Dicke model of 10 + 20 qubits with a diamagnetic term

Qubits with Pauli matrices X, Y, Z form groups of N = 10 and 20, and Σₛ sums over group s. They couple to an untruncated mode through q = a + a† and yₛ = ΣₛXᵢ/√Nₛ. In units of a's quantum,
H = a†a + 0.25Σ₁Zᵢ + Σ₂Zᵢ + 0.1q² + 0.6qy₁ + 0.2qy₂.
Enclose the ground energy E over all spin sectors, and ⟨q²⟩.

Bounds are rounded outwards (lower ones down, upper ones up), and product states' energies are rounded up. Gaps come from the printed numbers.

With |A|² = A†A, a†a = |a − a†|²/4 + q²/4 − 1/2, so the commuting coordinates x = (q, y₁, y₂) have the potential xᵀKx/4, with K = [1.4, 1.2, 0.4; 1.2, 0, 0; 0.4, 0, 0]. The qubits' splittings are Δ = 0.5, 2. If each group were an oscillator (Holstein–Primakoff), the squared frequencies would be the eigenvalues of diag(1, 0.5, 2)(K + diag(0, 0.5, 2)), so z³ − 5.65z² + 5.91z + 1.56 = 0 and z ≈ −0.217, 1.74, 4.13. A negative root means that ⟨X⟩ = 0 is unstable at large N, so there is no estimate. A product state with ⟨X⟩ = 0.889, 0.113, and each mode in its best Gaussian state, gives E ≤ −23.2081. Ritz's method on 5456 permutation-symmetric states about ⟨X⟩ = 0 gives E ≤ −23.2558, a gain of C ≈ 0.0477.

From below, subtract |A|²/4 for one operator A on each mode and each qubit, as if the ground state were a Gaussian in x.
For a: A = (a − a†) + 1.136q + 1.001y₁ + 0.13y₂. Its commutator leaves (1.136 − 1)/2 = 0.068.
For a qubit of group 1: A = −icY + 1.046(X − y₁/√10) + (0.275q + 0.287y₁ − 0.017y₂)/√10. Its own X has the weight 1.046 + (0.287 − 1.046)/10 = 0.9701, so c = 0.5/0.9701 ≈ 0.51541 makes the commutator supply 0.25Z. In the sum over the group, Σ(X − y/√N)² = N − y² and its cross terms cancel, so the group costs 10(c² + 1.046²)/4 ≤ 3.3995.
For a qubit of group 2: A = −icY + 1.42(X − y₂/√20) + (0.182q − 0.089y₁ + 1.413y₂)/√20. Its own X has the weight 1.42 + (1.413 − 1.42)/20 = 1.41965, so c = 2/1.41965 ≈ 1.4088, and the cost is 20(c² + 1.42²)/4 ≤ 20.0056.
Let W's rows be the linear forms in x that end each A. What is left of K is
K + diag(0, 1.046², 1.42²) − WᵀW = [0.000755, 0.000137, −0.000171; 0.000137, 0.001825, 0.000506; −0.000171, 0.000506, 0.002642].
That is positive semidefinite, with the nonzero pivots 7.6e-4, 0.0018, 0.0024, so E ≥ 0.068 − 3.3995 − 20.0056 = −23.3371.

With more digits, and with parts of W left out:
restriction | lower bound | gap/C | time
no x in the mode's A (adiabatic) | −23.800 | 11 | 10 ms
W diagonal | −24.320 | 22 | 10 ms
no q in the qubits' A | −23.368 | 2.4 | 10 ms
no y in the mode's A | −23.763 | 11 | 10 ms
no restriction | −23.3314 | 1.6 | 20 ms

Re-optimized squares give H + 0.05q² ≥ −23.0321 and H − 0.05q² ≥ −23.7609. Subtracting E ≤ −23.2558 and dividing shows 4.474 ≤ ⟨q²⟩ ≤ 10.102 in the ground state, where a's vacuum has 1.

With one thing changed, and C taken afresh in each row:
change | product state's ⟨X⟩ | its energy | oscillator estimate | E | gap/C
mode–qubit couplings × 0.25 | 0, 0 | −22.4083920 | −22.4208608 | [−22.4208181, −22.4208115] | 5.3e-4
× 0.5 | 0, 0 | −22.40839 | −22.46698 | [−22.46560, −22.46531] | 0.0051
× 0.75 | 0.548, 0.039 | −22.448 | unstable | [−22.613, −22.596] | 0.11
× 1.5 | 0.982, 0.292 | −26.762 | unstable | [−26.838, −26.791] | 1.6
× 2 | 0.995, 0.515 | −33.060 | unstable | [−33.125, −33.092] | 1.0
each N × 4 | 0.889, 0.113 | −93.107 | unstable | [−93.224, −93.150] | 1.7
each N × 20 | 0.889, 0.113 | −465.903 | unstable | [−466.019, −465.945] | 1.8